Ten spin-½ electrons on Haldane's sphere at 2l = 10 with softened Coulomb repulsion in graphene's n = 1 level, total spin 0

N = 10 spin-½ electrons share the 11 orbitals of one Landau level on a sphere, a finite shell with l = 5. That is one flux quantum above the value 2l = N − 1 of the ferromagnetic ν = 1 state. With n_m the number of pairs of angular momentum 2l − m (spin triplets for odd m, singlets otherwise), and Haldane's pseudopotentials V_m as coefficients,
H = 0.2837 n₀ + 0.2654 n₁ + 0.2506 n₂ + 0.2386 n₃ + 0.229 n₄ + 0.2214 n₅ + 0.2154 n₆ + 0.2109 n₇ + 0.2077 n₈ + 0.2056 n₉ + 0.2046 n₁₀.
These are the rounded values for 1/√(r² + 9) (in units of e²/εℓ) in graphene's n = 1 level (equal parts of n = 0 and n = 1), with r the chord in magnetic lengths ℓ and radius √(9/2). There is no neutralizing background. Bound the lowest energy E with total spin S = 0.

Bounds are rounded outwards (lower ones down, upper ones up), and the certificate's constant down. Gaps come from the printed numbers, and the shares of the excess are rounded to sum to 100%.

The 11 numbers n_m ≥ 0 sum to 45, of which S(S + 1)/2 + 3N(N − 2)/8 = 30 are triplets. Spread evenly over the pair states they give 10.89474, the mean energy of all 60,984 states with S = S_z = 0. The best S = 0 vector in 10,762 occupation states (1 s) gives E ≤ 10.73590. Gaps to the upper bound are given as shares of the 0.15884 gained below that mean.

Minimizing ⟨H⟩ over mean n_m, under conditions that every state obeys, bounds E from below. The rank-k density multipole has the square G_k = 10 + 2 Σ R_k(m) n_m ≥ 0, where the 6j symbol in R_k(m) = 11(−1)^m{5 5 10−m; 5 5 k} makes it a polynomial in x = (10 − m)(11 − m)/60 − 1: R₁ = x, R₂ = (60 x² + x − 20)/39. The spin density gives G′_k = 30 + 2 (Σ_triplet − 3 Σ_singlet) R_k n_m ≥ 0.
With G₁ alone, the minimum 10.65780 has n₂ = 3, n₃ = 30 and n₄ = 12, where R₁ ≈ 0.200, −0.067, −0.300 and G₁ = 0.
With G₁ and G₂ alone, the minimum 10.73250 has n₁ ≈ 5.90, n₂ = 15, n₃ = 700/51 and n₉ = 685/66, where R₂ ≈ −0.115, −0.446, −0.508, 0.900 and G₁ = G₂ = 0.
With G₁, …, G₃ alone, the minimum 10.73418 has n₁ ≈ 13.17, n₂ = 35/13, n₃ = 700/51, n₆ = 160/13 and n₉ = 205/66, where R₃ ≈ −0.462, −0.338, 0.062, 0.295, −0.800 and G₁ = G₂ = G₃ = 0.
With G₁, …, G₈ alone, the minimum 10.73424 has n₁ ≈ 12.42, n₂ ≈ 5.46, n₃ ≈ 10.11, n₄ ≈ 2.32, n₆ ≈ 7.21, n₇ ≈ 6.54 and n₉ = 12/13, where R₇ ≈ −0.038, 0.164, −0.362, 0.368, −0.410, 0.062, −0.067 and G₁ = G₂ = G₃ = G₄ = G₇ = 0.
Each row gives the bound, and the multipole that its minimum violates most (relative to its constant term), both from unrounded n_m.
conditions | E ≥ | gap | worst multipole | time
G_k, k ≤ 1 | 10.65780 | 49% | G₂ = −32 | <1 ms
G_k, k ≤ 2 | 10.73250 | 2.1% | G₃ = −21 | <1 ms
G_k, k ≤ 3 | 10.73418 | 1.1% | G₇ = −11 | <1 ms
G_k, k ≤ 4 | 10.73418 | 1.1% | G₇ = −11 | <1 ms
G_k, k ≤ 5 | 10.73418 | 1.1% | G₇ = −11 | 1 ms
G_k, k ≤ 6 | 10.73418 | 1.1% | G₇ = −11 | 1 ms
G_k, k ≤ 8 | 10.73424 | 1.0% | G′₆ = −1.7 | 1 ms
all G_k, G′_k | 10.73424 | 1.0% | all ≥ 0 | 4 ms
Onsager's choice, subtracting the potential's own multipole expansion, gives 10.73248 (gap 2.2%).

A rounded certificate for the full linear program subtracts
0.022044 G₁ + 0.002421 G₂ + 0.000086 G₃ + 0.000002 G₆ + 0.000007 G₇ + 0.000003 G′₆ − 0.000008 (triplets − 30)
from H, leaving the constant −0.2459300 and pair energies ≥ 0.2440034. So E ≥ 45·0.2440034 − 0.2459300 ≥ 10.73422. The best trial state's excess of 0.00168 over that sits, by unrounded values, in G₂ (70%), n₅ (14%), G₃ (7%) and G′₆ (3%), with the other 6% in smaller terms. The unrounded certificate, which isn't printed, proves the stronger 10.73424.

For cubic O, O†O + OO† has no three-body part, so it constrains the n_m too. Its positivity for O = a†a†a† (T1: 25 blocks up to 4×4, 40 ms) gives 10.73463 (gap 0.80%). Adding O = a†a†a (T2: 31 blocks up to 11×11, 0.1 s) gives 10.73549 (gap 0.26%). In all, 10.73549 ≤ E ≤ 10.73590, with the lower bound from the run with T2, whose own certificate isn't printed.

The mean n_m for m ≤ 9 at each optimum, and the structure factor from all the unrounded n_m (uncertified):
m | x | spread evenly | linear program | + T1, T2 | best trial
0 | 0.83 | 4.77 | 0 | 0.49 | 0.11
1 | 0.50 | 10.36 | 12.53 | 12.50 | 13.57
2 | 0.20 | 3.86 | 5.08 | 3.97 | 3.45
3 | −0.07 | 8.18 | 10.47 | 8.65 | 8.22
4 | −0.30 | 2.95 | 2.34 | 4.44 | 4.54
5 | −0.50 | 6.00 | 0 | 4.82 | 4.72
6 | −0.67 | 2.05 | 7.19 | 3.57 | 3.97
7 | −0.80 | 3.82 | 6.14 | 2.82 | 2.51
8 | −0.90 | 1.14 | 0.39 | 2.10 | 2.43
9 | −0.97 | 1.64 | 0.85 | 1.21 | 0.98
G_k/10 for k = 1, …, 10, linear program: 0, 0, 0, 0.04, 1.47, 0, 0, 1.42, 1.17, 0.72.
+ T1, T2: 0.00, 0.03, 0.21, 0.40, 0.44, 0.50, 0.62, 0.79, 0.92, 1.00.
Best trial: 0.00, 0.05, 0.14, 0.22, 0.34, 0.47, 0.62, 0.80, 0.97, 1.13.

The same conditions, spin by spin:
S | E ≥ | E ≤
0 | 10.73549 | 10.73590
1 | 10.73543 | 10.73733
2 | 10.73532 | 10.73781
3 | 10.73516 | 10.73948
4 | 10.73501 | 10.74256
5 | 10.73523 | 10.75918
No spin is excluded for the ground state. A Zeeman term −B S_z forces S = 5 when B > 0.02417.